Moment bounds for a dimer of face-sharing t₂g ions with five electrons

The cluster has six orbitals and five electrons, with model parameters in eV:
- ions A and B: orbitals a, e and e′ at ε = 0, with a raised by 0.3; U = 5, J = 0.8
Each atom has Σ εᵢnᵢ + U Σ nᵢ↑nᵢ↓, plus Kanamori's (U − 5J/2)nᵢnⱼ − 2J Sᵢ·Sⱼ + J(c†ᵢ↑c†ᵢ↓cⱼ↓cⱼ↑ + h.c.) for each pair of its orbitals. The hopping −t Σσ (c†ᵢσ cⱼσ + h.c.) has t = 0.8 for A(a)–B(a); t = −0.2 for A(e)–B(e) and A(e′)–B(e′).

E(S) is this finite model's lowest energy with total spin S, measured from 10.7 eV, the rounded minimum without hopping. Do high-degree operators on single atoms or bilinears between atoms give the better lower bound?

Bounds are rounded outwards (lower ones down, upper ones up, after a tiny safety margin that can shift even round values). Gaps and percentages come from the printed numbers.

Writing n(s) for n electrons with spin s, the interacting atoms have these lowest energies at and near their fillings:
- A and B: 1(1/2) at 0; 2(0) at 4.2; 2(1) at 2.6; 3(1/2) at 10.446; 3(3/2) at 8.1; 4(0) at 21.370; 4(1) at 19.9

Without hopping, a lowest state has 2(1) on A and 3(3/2) on B, at 2.6 + 8.1. With it, numerical eigenvectors give E(1/2) ≤ −0.49804, E(3/2) ≤ −0.66444 and E(5/2) ≤ −0.79999. For certified lower bounds we minimize ⟨H⟩ over symmetric moments that make ⟨X†Y⟩ positive semidefinite for X and Y in one list for the whole cluster, in a state annihilated by Σnᵢ − 5, by the total Sᶻ − S and S⁺, and by operators that lead to an impossible sector. The list always has 1, c, c† and the bilinears within each atom.

One route adds the bilinears between atoms, which gives the D, Q and G conditions. The other makes each interacting atom's density matrix positive, and adds the spin-½ parts of its cubic operators c†cc and quintic ones c†c†ccc, with adjoints, in which just one orbital, a hopping one, appears an odd number of times. For example, with A's orbitals numbered in order, the commutator of c₁↑ with that atom's energy is 0.3c₁↑ + 5n₁↓c₁↑ + 2.6n₂↑c₁↑ + 3.4n₂↓c₁↑ − 0.8S⁻₂c₁↓ + 0.8c†₁↓c₂↓c₂↑ + 2.6n₃↑c₁↑ + 3.4n₃↓c₁↑ − 0.8S⁻₃c₁↓ + 0.8c†₁↓c₃↓c₃↑. Spin dressing adds Sᶻc↑ + S⁻c↓, with an ion's spin and another atom's hopping electron.

constraints | moments for each S | seconds | E(1/2) ≥ | E(3/2) ≥ | E(5/2) ≥ | gap/|E(3/2)|
atomic density matrices | 106, 106, 106 | 0.3 | −1.901 | −1.337 | −0.80001 | 101%
those + cubic | 216, 216, 216 | 0.6 | −0.976 | −0.952 | −0.80001 | 43%
those + cubic + quintic | 1254, 1254, 1254 | 19 | −0.924 | −0.896 | −0.80001 | 35%
DQG | 96, 96, 96 | 0.3 | −0.888 | −0.851 | −0.80001 | 28%
DQG + atomic density matrices | 134, 134, 134 | 0.4 | −0.5421 | −0.6725 | −0.80001 | 1.2%
both routes | 1260, 1260, 1260 | 18 | −0.5130 | −0.66487 | −0.80001 | 0.065%
both + spin dressing | 1368, 1368, 1368 | 27 | −0.5069 | −0.66478 | −0.80001 | 0.051%

For the quartet, which hopping takes down to −0.664 eV, the two routes do about equally well. The trial states put the quartet 135.55 meV above the sextet, and the table proves at least 135.21 meV. These are some uncertified optimal moments for S = 3/2, each rounded on its own, where a hop is Σσ (c†c + h.c.).

mean of | first row | with cubic | DQG | last row | trial state, symmetrized
electrons in A(a) | 0.756 | 0.576 | 0.643 | 0.501 | 0.500
electrons in A(e) | 0.872 | 0.962 | 0.928 | 1.000 | 1.000
spin squared on A | 2.864 | 2.854 | 2.774 | 2.821 | 2.822
hop A(a)–B(a) | 1.512 | 1.141 | 0.624 | 0.874 | 0.874
hop A(e)–B(e) | −0.744 | −0.305 | −0.223 | −0.158 | −0.156
spin product of A and B | −0.989 | −0.979 | −0.899 | −0.946 | −0.947

Scaling every hopping changes the comparison as follows, leaving out S = 5/2 (within 1 meV throughout).

S | factor | E(S) ≤ | with cubic | gap | DQG | gap
1/2 | 0.25 | −0.0836 | −0.206 | 146% | −0.601 | 619%
1/2 | 0.5 | −0.1977 | −0.453 | 129% | −0.660 | 234%
1/2 | 2 | −1.2977 | −2.137 | 65% | −1.893 | 46%
1/2 | 4 | −4.5592 | −5.392 | 18% | −4.971 | 9.0%
3/2 | 0.25 | −0.1435 | −0.2043 | 42% | −0.596 | 315%
3/2 | 0.5 | −0.3044 | −0.445 | 46% | −0.644 | 112%
3/2 | 2 | −1.4844 | −2.036 | 37% | −1.628 | 9.7%
3/2 | 4 | −4.1038 | −4.702 | 15% | −4.1775 | 1.8%